Bounds on the magnetization curve of the spin-1/2 Heisenberg antiferromagnet on a bond-depleted body-centred cubic lattice, J = (2/3, 1, 1/2)

Spins 1/2 sit on an infinite body-centred cubic lattice with 1/16 of its bonds removed. Its 3D cell has four sites (A1 to A3, B), and A2(0,−1,0) is A2 shifted by (0,−1,0) cells. Each cell's 15 bonds form three symmetry classes:
class 1, J₁ = 2/3: A1–A2(0,−1,0), A1–A2(1,−1,1), A1–A3, A1–A3(0,−1,1), A2–A3, A2–A3(−1,1,0) (making a connected net)
class 2, J₂ = 1: A1–B, A1–B(1,−1,0), A2–B, A2–B(0,1,−1), A3–B(1,0,0), A3–B(0,0,−1) (making separate nets)
class 3, J₃ = 1/2: A1–A1(1,0,0), A2–A2(1,0,0), A3–A3(1,0,0) (making chains)
H = Σ J Sᵢ·Sⱼ − h Σ Sᶻᵢ counts each bond once, with ħ = 1. Bound the ground-state energy per site e at every h ≥ 0, and the field h* at which all spins become polarized.

Decimal bounds and ranges are rounded outwards (lower ends down, upper ends up). Gaps and the trial energy's size come from the rounded bounds.

Let c₁, c₂, c₃ be the mean of ⟨S·S⟩ over each class, and m that of ⟨Sᶻ⟩, which by site letter is m = (3/4)m(A) + (1/4)m(B). Then e = c₁ + (3/2)c₂ + (3/8)c₃ − hm. A piece with total spin T has Tᶻ ≤ T, so any rising line under its levels, plotted against T, is an operator inequality in Tᶻ. Averaged over the piece's symmetry copies, it holds for these means in any state. S₁, S₂, … are a piece's spins as listed, and a sum of spins shares its letter with its quantum number.

The bond A1–A2(0,−1,0) has levels −3/4, 1/4 at T = 0, 1, so c₁ ≥ max[−3/4, 2m(A) − 3/4].
The bond A1–B likewise gives c₂ ≥ max[−3/4, m(A) + m(B) − 3/4].
The bond A1–A1(1,0,0) likewise gives c₃ ≥ max[−3/4, 2m(A) − 3/4].
(a) On the complete bipartite graph of 2 + 3 sites {A1, B(1,0,0), A3, A1(1,0,0), A2(1,−1,1)}, K = S₁+S₂, L = S₃+S₄+S₅ and T = K+L give K·L = (1/2)T(T+1) − (1/2)L(L+1) − (1/2)K(K+1). Its lowest level for each T is −5/2, −1, 3/2 at T = 1/2, 3/2, 5/2, and Tᶻ averages to 4m(A) + m(B). So
  2c₁ + 3c₂ + c₃ ≥ max[−5/2, 6m(A) + (3/2)m(B) − 13/4, 10m(A) + (5/2)m(B) − 19/4].
(b) On the six-arm star {A1, A3, B, A2(0,−1,0), A3(0,−1,1), B(1,−1,0), A2(1,−1,1)}, K = S₂+…+S₇ and T = S₁+K give S₁·K = (1/2)T(T+1) − (1/2)K(K+1) − 3/8. Its lowest level for each T is −1, −3/2, −2, 3/2 at T = 1/2, 3/2, 5/2, 7/2, and Tᶻ averages to 5m(A) + 2m(B). So
  4c₁ + 2c₂ ≥ max[−2, (35/2)m(A) + 7m(B) − 43/4].
(c) The six-arm star {B, A1, A2, A3(−1,0,0), A3(0,0,1), A1(−1,1,0), A2(0,−1,1)} has the levels of (b), and Tᶻ averages to 6m(A) + m(B). So
  6c₂ ≥ max[−2, 21m(A) + (7/2)m(B) − 43/4].
(d) On the eight-arm star {A1, A3, B, A1(1,0,0), A1(−1,0,0), A2(0,−1,0), A3(0,−1,1), B(1,−1,0), A2(1,−1,1)}, K = S₂+…+S₉ and T = S₁+K give S₁·K = (1/2)T(T+1) − (1/2)K(K+1) − 3/8. Its lowest level for each T is −1, −3/2, −2, −5/2, 2 at T = 1/2, 3/2, 5/2, 7/2, 9/2, and Tᶻ averages to 7m(A) + 2m(B). So
  4c₁ + 2c₂ + 2c₃ ≥ max[−5/2, (63/2)m(A) + 9m(B) − 73/4].

Minimizing e under these, with c₁ ≤ 1/4, c₂ ≤ 1/4, c₃ ≤ 1/4, |m(A)| ≤ 1/2 and |m(B)| ≤ 1/2, gives a broken line:
h | optimal c₁, c₂, c₃ | optimal m(A), m(B) | e ≥
0 to 36/11 | −1/3, −1/3, −1/4 | 17/108, 7/27 | −89/96 − (79/432)h
36/11 to 85/22 | −21/52, −5/26, −1/4 | 9/52, 5/13 | −327/416 − (47/208)h
85/22 to 5 | −23/60, −1/10, −23/60 | 11/60, 7/15 | −65/96 − (61/240)h
5 to 29/5 | −1/12, −1/4, −1/12 | 1/3, 1/6 | −47/96 − (7/24)h
above 29/5 | 1/4, 1/4, 1/4 | 1/2, 1/2 | 23/32 − (1/2)h
As e is concave in h, and its slope is at least −1/2, only the corners need proof, each by a positive combination of the inequalities:
  h = 0: e = (1/8)(2c₁ + c₂) + c₂ + (3/8)(2c₁ + c₂ + c₃) ≥ −1/8 − 1/3 − 15/32 = −89/96
  h = 36/11: e = (3/11)(c₂ − m(A) − m(B)) + (2/11)(4c₁ + 6c₂ + 2c₃ − 12m(A) − 3m(B)) + (1/8)(2c₁ + c₂) + (1/88)(2c₁ + c₂ + c₃) ≥ −9/44 − 13/11 − 1/8 − 5/352 = −537/352
  h = 85/22: e = (1/4)(c₁ − 2m(A)) + (43/88)(c₂ − m(A) − m(B)) + (7/44)(4c₁ + 6c₂ + 2c₃ − 12m(A) − 3m(B)) + (5/88)(2c₁ + c₂ + c₃) ≥ −3/16 − 129/352 − 91/88 − 25/352 = −73/44
  h = 5: e = (2/3)(c₁ − 2m(A)) + (c₂ − m(A) − m(B)) + (5/24)(c₃ − 2m(A)) + (1/12)(4c₁ + 6c₂ + 2c₃ − 12m(A) − 3m(B)) ≥ −1/2 − 3/4 − 5/32 − 13/24 = −187/96
  h = 29/5: e = (4/5)(c₁ − 2m(A)) + (6/5)(c₂ − m(A) − m(B)) + (11/40)(c₃ − 2m(A)) + (1/20)(4c₁ + 6c₂ + 2c₃ − 20m(A) − 5m(B)) ≥ −3/5 − 9/10 − 33/160 − 19/40 = −349/160

Trial states give upper bounds. In the cone state the spins have azimuth 0° at A1, 0° at A2, 180° at A3, 180° at B, advancing by 180°, 180° and 180° per cell along the axes, and one polar angle θ. So e ≤ −(23/32) sin²θ + (23/32) cos²θ − (1/2)h cos θ, which is least at cos θ = (4/23)h, up to 1.
State 1 has all spins up: c₁ = 1/4, c₂ = 1/4, c₃ = 1/4 and m = 1/2, so e ≤ 23/32 − (1/2)h.

The pieces are added one at a time below. Gaps are relative to 0.718, the size of the trial energy at h = 0. The last column is what the inequalities allow once e is at most the trial energy, before that is rounded.
h | e ≥ from bonds | with (a) | with (b) | with (c) | with (d) | e ≤ | gap | m over its saturated value
0 | −2.157 | −1.282 | −1.250 | −1.115 | −0.928 | −0.718 (cone) | 29% | ≤ 0.49
1 | −2.157 | −1.382 | −1.334 | −1.219 | −1.110 | −0.762 (cone) | 48% | ≤ 0.60
2 | −2.157 | −1.482 | −1.417 | −1.344 | −1.293 | −0.892 (cone) | 56% | ≤ 0.68
3 | −2.157 | −1.594 | −1.500 | −1.490 | −1.476 | −1.110 (cone) | 51% | 0.12 to 0.77
4 | −2.157 | −1.719 | −1.700 | −1.700 | −1.694 | −1.414 (cone) | 39% | 0.24 to 0.86
5 | −2.157 | −1.948 | −1.948 | −1.948 | −1.948 | −1.805 (cone) | 20% | 0.35 to 0.94

Above h = 29/5 the lower bound equals the polarized state's energy, so h* ≤ 29/5. The cone is lower than that state up to h = 23/4. So 5.750 ≤ h* ≤ 5.800.